Frustration among nine commuting Pauli strings on five qubits

Each site has a spin ½ with Pauli matrices X, Y, Z, and a string is a product of these. Using the relations among its commuting terms, find the lowest eigenvalue E₀ of
  (a) H = 5X₁X₄ − 5X₁X₅ − 2Y₂X₃ − 3X₄X₅ − 3X₂Z₃X₄ − 4Z₂Y₃X₄ − 3Z₂Y₃X₅ − 5X₁Y₂X₃X₄ − 5X₁Y₂X₃X₅
  (b) H = −X₁X₄ + 2X₁X₅ + 2Y₂Y₃ − 2X₄X₅ − X₁X₂Z₃ + 2X₂Z₃X₄ − Z₂X₃X₅ − 2X₂Z₃X₅ − 2X₁Y₂Y₃X₅
  (c) H = 3X₁X₄ − 3X₁Z₅ + 2Y₂Y₃ − X₄Z₅ + 3X₁Z₂Z₃ + 3X₁X₂X₃ − 2Z₂Z₃Z₅ + 2Z₁Y₃Y₄X₅ + 3Y₂Y₃X₄Z₅
  (d) H = −X₁Z₄ − 2X₁X₅ + 2Y₂Y₃ − 2Z₄X₅ + 2X₁X₂Z₃ − X₁Z₂X₃ − 2X₂Z₃Z₄ + 2Z₂X₃Z₄ − 2Z₂X₃X₅

(a) Give each string the sign that H favours: g₁ = −X₁X₄, g₂ = X₁X₅, g₃ = Y₂X₃, g₄ = X₄X₅, g₅ = X₂Z₃X₄, g₆ = Z₂Y₃X₄, g₇ = Z₂Y₃X₅, g₈ = X₁Y₂X₃X₄, g₉ = X₁Y₂X₃X₅. With the projectors uₖ = (1 − gₖ)/2,
  H = −35 + 10u₁ + 10u₂ + 4u₃ + 6u₄ + 6u₅ + 8u₆ + 6u₇ + 10u₈ + 10u₉.

Where a product is −1, at least one factor is −1. Among the frustrated products are
  g₁g₂g₄ = (−X₄X₅)(X₄X₅) = −1, so u₁ + u₂ + u₄ ≥ 1
  g₁g₃g₈ = (−X₁Y₂X₃X₄)(X₁Y₂X₃X₄) = −1, so u₁ + u₃ + u₈ ≥ 1
  g₃g₅g₆ = (−Z₂Y₃X₄)(Z₂Y₃X₄) = −1, so u₃ + u₅ + u₆ ≥ 1
  g₂g₅g₇g₈ = (X₁X₂Z₃X₄X₅)(Z₂Y₃X₅)(X₁Y₂X₃X₄) = (−X₁Y₂X₃X₄)(X₁Y₂X₃X₄) = −1, so u₂ + u₅ + u₇ + u₈ ≥ 1
With weights 6, 2, 2 and 4 they add up to 8u₁ + 10u₂ + 4u₃ + 6u₄ + 6u₅ + 2u₆ + 4u₇ + 6u₈ ≥ 14. No coefficient exceeds H's, so E₀ ≥ −35 + 14 = −21.

The strings g₁, g₂, g₃ and g₅ are independent, so some state has g₁ = g₅ = 1, g₂ = g₃ = −1. In it
  g₄ = −g₁g₂ = 1
  g₆ = −g₃g₅ = 1
  g₇ = g₁g₂g₃g₅ = 1
  g₈ = −g₁g₃ = 1
  g₉ = g₂g₃ = 1
It pays for g₂ and g₃, and has energy −35 + 10 + 4 = −21. The bounds meet, so E₀ = −21.

(b) Let g₁ = X₁X₄, g₂ = −X₁X₅, g₃ = −Y₂Y₃, g₄ = X₄X₅, g₅ = X₁X₂Z₃, g₆ = −X₂Z₃X₄, g₇ = Z₂X₃X₅, g₈ = X₂Z₃X₅, g₉ = X₁Y₂Y₃X₅. Then
  H = −15 + 2u₁ + 4u₂ + 4u₃ + 4u₄ + 2u₅ + 4u₆ + 2u₇ + 4u₈ + 4u₉.

Among the frustrated products are
  g₁g₂g₄ = (−X₄X₅)(X₄X₅) = −1, so u₁ + u₂ + u₄ ≥ 1
  g₂g₅g₈ = (−X₂Z₃X₅)(X₂Z₃X₅) = −1, so u₂ + u₅ + u₈ ≥ 1
  g₃g₇g₈ = (−X₂Z₃X₅)(X₂Z₃X₅) = −1, so u₃ + u₇ + u₈ ≥ 1
With weights 2, 2 and 2 they add up to 2u₁ + 4u₂ + 2u₃ + 2u₄ + 2u₅ + 2u₇ + 4u₈ ≥ 6, so E₀ ≥ −15 + 6 = −9.

The strings g₁, g₂, g₃ and g₅ are independent, so some state has g₁ = −1, g₂ = g₃ = g₅ = 1. In it
  g₄ = −g₁g₂ = 1
  g₆ = −g₁g₅ = 1
  g₇ = g₂g₃g₅ = 1
  g₈ = −g₂g₅ = −1
  g₉ = g₂g₃ = 1
It pays for g₁ and g₈, and has energy −15 + 2 + 4 = −9. The bounds meet, so E₀ = −9.

(c) Let g₁ = −X₁X₄, g₂ = X₁Z₅, g₃ = −Y₂Y₃, g₄ = X₄Z₅, g₅ = −X₁Z₂Z₃, g₆ = −X₁X₂X₃, g₇ = Z₂Z₃Z₅, g₈ = −Z₁Y₃Y₄X₅, g₉ = −Y₂Y₃X₄Z₅. Then
  H = −22 + 6u₁ + 6u₂ + 4u₃ + 2u₄ + 6u₅ + 6u₆ + 4u₇ + 4u₈ + 6u₉.

Among the frustrated products are
  g₁g₂g₄ = (−X₄Z₅)(X₄Z₅) = −1, so u₁ + u₂ + u₄ ≥ 1
  g₂g₅g₇ = (−Z₂Z₃Z₅)(Z₂Z₃Z₅) = −1, so u₂ + u₅ + u₇ ≥ 1
With weights 2 and 4 they add up to 2u₁ + 6u₂ + 2u₄ + 4u₅ + 4u₇ ≥ 6, so E₀ ≥ −22 + 6 = −16.

The strings g₁, g₂, g₃, g₅ and g₈ are independent, so some state has g₁ = g₃ = g₅ = g₈ = 1, g₂ = −1. In it
  g₄ = −g₁g₂ = 1
  g₆ = g₃g₅ = 1
  g₇ = −g₂g₅ = 1
  g₉ = −g₁g₂g₃ = 1
It pays for g₂, and has energy −22 + 6 = −16. The bounds meet, so E₀ = −16.

(d) Let g₁ = X₁Z₄, g₂ = X₁X₅, g₃ = −Y₂Y₃, g₄ = Z₄X₅, g₅ = −X₁X₂Z₃, g₆ = X₁Z₂X₃, g₇ = X₂Z₃Z₄, g₈ = −Z₂X₃Z₄, g₉ = Z₂X₃X₅. Then
  H = −16 + 2u₁ + 4u₂ + 4u₃ + 4u₄ + 4u₅ + 2u₆ + 4u₇ + 4u₈ + 4u₉.

Among the frustrated products are
  g₁g₅g₇ = (−X₂Z₃Z₄)(X₂Z₃Z₄) = −1, so u₁ + u₅ + u₇ ≥ 1
  g₄g₈g₉ = (−Z₂X₃X₅)(Z₂X₃X₅) = −1, so u₄ + u₈ + u₉ ≥ 1
With weights 2 and 4 they add up to 2u₁ + 4u₄ + 2u₅ + 2u₇ + 4u₈ + 4u₉ ≥ 6, so E₀ ≥ −16 + 6 = −10.

The strings g₁, g₂, g₃ and g₅ are independent, so some state has g₁ = −1, g₂ = g₃ = g₅ = 1. In it
  g₄ = g₁g₂ = −1
  g₆ = g₃g₅ = 1
  g₇ = −g₁g₅ = 1
  g₈ = −g₁g₃g₅ = 1
  g₉ = g₂g₃g₅ = 1
It pays for g₁ and g₄, and has energy −16 + 2 + 4 = −10. The bounds meet, so E₀ = −10.